He⁺ in a hard sphere with an axial octupole and a magnetic field

In atomic units and without spin, H = ½(p + A)² − 2/r + 0.03(2z³ − 3x²z − 3y²z), with A = 0.45(−y, x, 0), in the continuum ball r < 3, with ψ = 0 at its wall. Enclose E, the lowest level with L_z = −2. Levels are counted within that sector.

Bounds are rounded outwards (lower ones and floors down, upper ones up). Gaps come from the printed numbers.

Split off U = 0.03(2z³ − 3x²z − 3y²z) + 0.10125(x² + y²), which is at least −1.62 in the ball. The rest, including 0.45L_z, separates, and local energies bound its first levels:
level | orbital | at least | with U = −1.62
1 | 3d | −0.179 | −1.799
2 | 4f | 0.786 | −0.834
3 | 5g | 1.850 | 0.230
4 | 4d | 2.308 | 0.688
5 | 6h | 3.031 | 1.411

Try f = r²(3 − r)Y(2, −2), where Y(ℓ, m) are normalized spherical harmonics with Condon–Shortley signs.
  (2z³ − 3x²z − 3y²z)Y(2, −2) = r³[−(4√7/21)Y(3, −2) + (10√77/231)Y(5, −2)], and ⟨r³⟩ = 567/55.
  (x² + y²)Y(2, −2) = r²[(6/7)Y(2, −2) − (2√3/21)Y(4, −2)], and ⟨r²⟩ = 252/55.
With ⟨½p²⟩ = 2 and ⟨1/r⟩ = 1/2, E ≤ 2 − 1 − 0.9 + 0.39764 ≤ 0.498, and the variance is 2.308. Temple's bound E ≥ ⟨H⟩ − variance/(ρ − ⟨H⟩) needs a floor ρ under level 2 but above ⟨H⟩, and −0.834 is too low.

To raise it, replace U by sU − 1.62(1 − s), so that every level rises with s. A floor ρ for one level then stays valid at larger s. There, each negative root of (H − ρ)v = μ(H − ρ)²v in a basis gives a floor ρ + 1/μ for one of the levels below (Lehmann). With 105 polynomials, and each s chosen beforehand from their Ritz values:
s | floor used | new floors, from level 1 | seconds, given the matrices
0.35 | 1.411 for level 5 | −1.126, −0.169, 0.892, 1.354 | 0.006
0.55 | 1.354 for level 4 | −0.745, 0.210, 1.268 | 0.006
1 | 1.268 for level 3 | 0.106, 1.062 | 0.005
With ρ = 1.062 as the floor for level 2, the single function f gives E ≥ 0.4976 − 2.308/0.5644 ≥ −3.6. Two orthogonal functions, each normalized, do better:
function | row of H | row of H² | coefficient
r²(3 − r)Y(2, −2) | 0.498, 1.109 | 2.5551, 9.3590 | 15
r²(3 − r)(r − 21/10)Y(2, −2) | 1.109, 3.585 | 9.3590, 36.5814 | −4
That mixture has ⟨H⟩ ≈ 36.33/241 ≈ 0.151, ⟨H²⟩ ≈ 37.1199/241 ≈ 0.1540 and variance 0.131, so 0.00 ≤ E ≤ 0.16.

Lehmann's lower bound is Temple's for the best mixture. Here it and Ritz's upper bound use polynomials in r, x, y and z that vanish at the wall, and Δ ≈ 0.956 is the distance to level 2.
degree | functions | Lehmann from 1.062 | Ritz | gap/Δ | seconds, given the matrices
3 | 1 | −3.6 | 0.5 | 4.3 | 0.004
4 | 3 | 0.01 | 0.13 | 0.13 | 0.004
5 | 6 | 0.098 | 0.110 | 0.013 | 0.004
6 | 10 | 0.1019 | 0.1074 | 0.0058 | 0.004
7 | 15 | 0.10610 | 0.10661 | 5.3e-4 | 0.006
9 | 28 | 0.106538 | 0.106559 | 2.2e-5 | 0.005
11 | 45 | 0.10655705 | 0.10655725 | 2.1e-7 | 0.006
The first floor, −0.834, is below E itself.

The best function has ⟨2z³ − 3x²z − 3y²z⟩ ≈ −1.12 (f has 0) and ⟨x² + y²⟩ ≈ 2.91 (f has 3.93), and its largest weights are 0.9840 on Y(2, −2), 0.0142 on Y(3, −2), 0.0011 on Y(4, −2), 6.6e-4 on Y(5, −2) and 7.9e-6 on Y(6, −2) (uncertified).

Scaling the applied fields:
factor | steps in s | level 2's floor before | after | lower | upper
0.1 | 1 | 1.434 | 1.598 | 0.63429 | 0.63430
0.3 | 1 | 0.930 | 1.441 | 0.47764 | 0.47765
0.7 | 2 | −0.078 | 1.193 | 0.23297 | 0.23298
1 | 3 | −0.834 | 1.062 | 0.10655 | 0.10656
1.3 | 4 | −1.590 | 0.974 | 0.02485 | 0.02486